A rational local energy for a Morse-like well

(a) A particle on the line has H = −d²/dx² + V with V = (1/4)e^(−4x) + (1/4)e^(−3x) − 4e^(−2x) (ħ²/2m = 1). E₀ is its lowest energy. Bound E₀ by Barta's inequality, with a polynomial factor in the positive function, and by a trial state.
(b) As in (a), with V = (1/4)e^(−4x) + (1/2)e^(−3x) − 4e^(−2x).
(c) As in (a), with V = (1/4)e^(−4x) + e^(−3x) − 4e^(−2x).

Bounds are rounded outwards (lower ones down, upper ones up). Gaps and percentages come from the rounded numbers as printed.

(a) Put y = e^(−x) > 0, so that y′ = −y and V = y⁴/4 + y³/4 − 4y².

If ψ > 0 and U = Hψ/ψ, the energy of any gψ is ∫ψ²(g′² + Ug²), so E₀ ≥ inf U.

Take ψ = φ = y^(8/3) e^(−4y/3). Then
  ψ′/φ = 4y/3 − 8/3
  ψ″/φ = 16y²/9 − 76y/9 + 64/9
  U = y⁴/4 + y³/4 − 52y²/9 + 76y/9 − 64/9
  U + 17/2 = y⁴/4 + y³/4 − 52y²/9 + 76y/9 + 25/18 = y(y − 5/2)²(y/4 + 3/2) + (23/144)(y − 67/23)² + 37/1104 ≥ 0
so E₀ ≥ −17/2 = −8.5.

Take ψ = (1 − 7y/5 + 6y²/5)φ with φ = y^(12/5) e^(−11y/5). It is positive, as 6y²/5 − 7y/5 + 1 = (6/5)(y − 7/12)² + 71/120. Then
  ψ′/φ = 66y³/25 − 209y²/25 + 174y/25 − 12/5
  ψ″/φ = 726y⁴/125 − 4081y³/125 + 6512y²/125 − 3618y/125 + 144/25
  U = (3y⁶/10 − y⁵/20 − 2677y⁴/250 + 19249y³/500 − 7012y²/125 + 3618y/125 − 144/25)/(1 − 7y/5 + 6y²/5)
  (6y² − 7y + 5)(U + 33/5) = 3y⁶/2 − y⁵/4 − 2677y⁴/50 + 19249y³/100 − 6022y²/25 + 2463y/25 + 21/5 = (y − 21/8)²[y(y − 7/6)²(3y/2 + 89/8) + (691/9600)(y − 8/3)² + 17y/4704 + 923/9450] + 323y³/141120 + 90669y²/286720 ≥ 0
so E₀ ≥ −33/5 = −6.6.

Upper bound. The mean energy of any trial state is at least E₀. Take ψ = φ = y⁵ e^(−5y/2), so that ψ′/φ = 5y/2 − 5. Averaging over the normalized φ², ⟨yⁿ⁺¹⟩/⟨yⁿ⟩ = (n + 10)/5, so ⟨y⟩ = 2, ⟨y²⟩ = 22/5, ⟨y³⟩ = 264/25 and ⟨y⁴⟩ = 3432/125. Then
  kinetic = ⟨25y²/4 − 25y + 25⟩ = 55/2 − 50 + 25 = 5/2
  potential = ⟨y⁴/4 + y³/4 − 4y²⟩ = 858/125 + 66/25 − 88/5 = −1012/125
and E₀ ≤ 5/2 − 1012/125 = −1399/250 < −5.59.

A more flexible state does better. Take ψ = (1 − y/6)φ with φ = y^(9/2) e^(−2y), so that ψ′/φ = −y²/3 + 35y/12 − 9/2. Averaging over the normalized φ², ⟨yⁿ⁺¹⟩/⟨yⁿ⟩ = (n + 9)/4, so ⟨y⟩ = 9/4, ⟨y²⟩ = 45/8, ⟨y³⟩ = 495/32, ⟨y⁴⟩ = 1485/32, ⟨y⁵⟩ = 19305/128 and ⟨y⁶⟩ = 135135/256. Then
  norm = ⟨y²/36 − y/3 + 1⟩ = 5/32 − 3/4 + 1 = 13/32
  kinetic = ⟨y⁴/9 − 35y³/18 + 1657y²/144 − 105y/4 + 81/4⟩ = 165/32 − 1925/64 + 8285/128 − 945/16 + 81/4 = 127/128
  potential = ⟨y⁶/144 − 11y⁵/144 + y⁴/18 + 19y³/12 − 4y²⟩ = 15015/4096 − 23595/2048 + 165/64 + 3135/128 − 45/2 = −13455/4096
and E₀ ≤ (127/128 − 13455/4096)/(13/32) = −9391/1664 < −5.64.

So −6.60 ≤ E₀ ≤ −5.64, a gap of 17% of the zero-point energy (5.63). Numerically (uncertified) E₀ ≈ −5.697. On the same scale the lower bounds −8.50 and −6.60 miss it by 50% and 16%, and the upper bounds −5.59 and −5.64 by 1.9% and 1.0%.

(b) Put y = e^(−x) > 0, so that y′ = −y and V = y⁴/4 + y³/2 − 4y².

Take ψ = φ = y^(7/3) e^(−4y/3). Then
  ψ′/φ = 4y/3 − 7/3
  ψ″/φ = 16y²/9 − 68y/9 + 49/9
  U = y⁴/4 + y³/2 − 52y²/9 + 68y/9 − 49/9
  U + 23/4 = y⁴/4 + y³/2 − 52y²/9 + 68y/9 + 11/36 = (y − 11/5)²(y²/4 + 8y/5 + 47/900) + 31y/750 + 33/625 ≥ 0
so E₀ ≥ −23/4 = −5.75.

Take ψ = (1 − 6y/5 + 8y²/5)φ with φ = y² e^(−11y/5). It is positive, as 8y²/5 − 6y/5 + 1 = (8/5)(y − 3/8)² + 31/40. Then
  ψ′/φ = 88y³/25 − 226y²/25 + 29y/5 − 2
  ψ″/φ = 968y⁴/125 − 4686y³/125 + 1223y²/25 − 109y/5 + 4
  U = (2y⁶/5 + y⁵/2 − 7247y⁴/500 + 10697y³/250 − 1323y²/25 + 109y/5 − 4)/(1 − 6y/5 + 8y²/5)
  (8y² − 6y + 5)(U + 13/3) = 2y⁶ + 5y⁵/2 − 7247y⁴/100 + 10697y³/50 − 3449y²/15 + 83y + 5/3 = y(y − 1)²[2y(y − 2)² + (29/2)(y − 12/5)² + 13y/100 + 49/50] + (27/80)(y − 20/9)² + 239y²/1200 ≥ 0
so E₀ ≥ −13/3 > −4.34.

Upper bound. Take ψ = φ = y^(11/3) e^(−7y/3), so that ψ′/φ = 7y/3 − 11/3. Averaging over the normalized φ², ⟨yⁿ⁺¹⟩/⟨yⁿ⟩ = (3n + 22)/14, so ⟨y⟩ = 11/7, ⟨y²⟩ = 275/98, ⟨y³⟩ = 275/49 and ⟨y⁴⟩ = 8525/686. Then
  kinetic = ⟨49y²/9 − 154y/9 + 121/9⟩ = 275/18 − 242/9 + 121/9 = 11/6
  potential = ⟨y⁴/4 + y³/2 − 4y²⟩ = 8525/2744 + 275/98 − 550/49 = −14575/2744
and E₀ ≤ 11/6 − 14575/2744 = −28633/8232 < −3.47.

So −4.34 ≤ E₀ ≤ −3.47, a gap of 24% of the binding energy. Numerically (uncertified) E₀ ≈ −3.608. On the same scale the lower bounds −5.75 and −4.34 miss it by 59% and 20%, and the upper by 3.8%.

(c) Put y = e^(−x) > 0, so that y′ = −y and V = y⁴/4 + y³ − 4y².

Take ψ = φ = y^(5/3) e^(−4y/3). Then
  ψ′/φ = 4y/3 − 5/3
  ψ″/φ = 16y²/9 − 52y/9 + 25/9
  U = y⁴/4 + y³ − 52y²/9 + 52y/9 − 25/9
  U + 25/9 = y⁴/4 + y³ − 52y²/9 + 52y/9 = (1/4)y²(y − 2)² + 2y(y − 61/36)² + 23y/648 ≥ 0
so E₀ ≥ −25/9 > −2.78.

Take ψ = (1 + 13y/4)φ with φ = y^(5/4) e^(−3y/2). Then
  ψ′/φ = 39y²/8 − 93y/16 − 5/4
  ψ″/φ = 117y³/16 − 393y²/16 + 717y/64 + 25/16
  U = (13y⁵/16 + 7y⁴/2 − 309y³/16 + 329y²/16 − 717y/64 − 25/16)/(1 + 13y/4)
  (13y + 4)(U + 5/2) = 13y⁵/4 + 14y⁴ − 309y³/4 + 329y²/4 − 197y/16 + 15/4 = (y − 5/3)²[(245/108)(y − 27/35)² + 13y³/4 + 2437y²/108] + 34y²/135 + 275y/144 ≥ 0
so E₀ ≥ −5/2 = −2.5.

Take ψ = (1 − 3y/8 + 5y²/2)φ with φ = y^(5/4) e^(−9y/4). It is positive, as 5y²/2 − 3y/8 + 1 = (5/2)(y − 3/40)² + 631/640. Then
  ψ′/φ = 45y³/8 − 287y²/32 + 99y/32 − 5/4
  ψ″/φ = 405y⁴/32 − 5643y³/128 + 2311y²/64 − 1251y/128 + 25/16
  U = (5y⁶/8 + 77y⁵/32 − 729y⁴/32 + 5963y³/128 − 2567y²/64 + 1251y/128 − 25/16)/(1 − 3y/8 + 5y²/2)
  (20y² − 3y + 8)(U + 44/25) = 5y⁶ + 77y⁵/4 − 729y⁴/4 + 5963y³/16 − 11427y²/40 + 29163y/400 + 79/50 = y(y − 7/10)²[5y(y − 2)² + (185/4)(y − 3359/1850)² + 16549/74000] + (1187/2000)(y − 13/8)² + 633y/40000 + 1637/128000 ≥ 0
so E₀ ≥ −44/25 = −1.76.

Upper bound. Take ψ = φ = y^(5/2) e^(−9y/4), so that ψ′/φ = 9y/4 − 5/2. Averaging over the normalized φ², ⟨yⁿ⁺¹⟩/⟨yⁿ⟩ = 2(n + 5)/9, so ⟨y⟩ = 10/9, ⟨y²⟩ = 40/27, ⟨y³⟩ = 560/243 and ⟨y⁴⟩ = 8960/2187. Then
  kinetic = ⟨81y²/16 − 45y/4 + 25/4⟩ = 15/2 − 25/2 + 25/4 = 5/4
  potential = ⟨y⁴/4 + y³ − 4y²⟩ = 2240/2187 + 560/243 − 160/27 = −5680/2187
and E₀ ≤ 5/4 − 5680/2187 = −11785/8748 < −1.34.

So −1.76 ≤ E₀ ≤ −1.34, a gap of 29% of the binding energy. Numerically (uncertified) E₀ ≈ −1.444. On the same scale the lower bounds −2.78, −2.50 and −1.76 miss it by 93%, 73% and 22%, and the upper by 7.2%.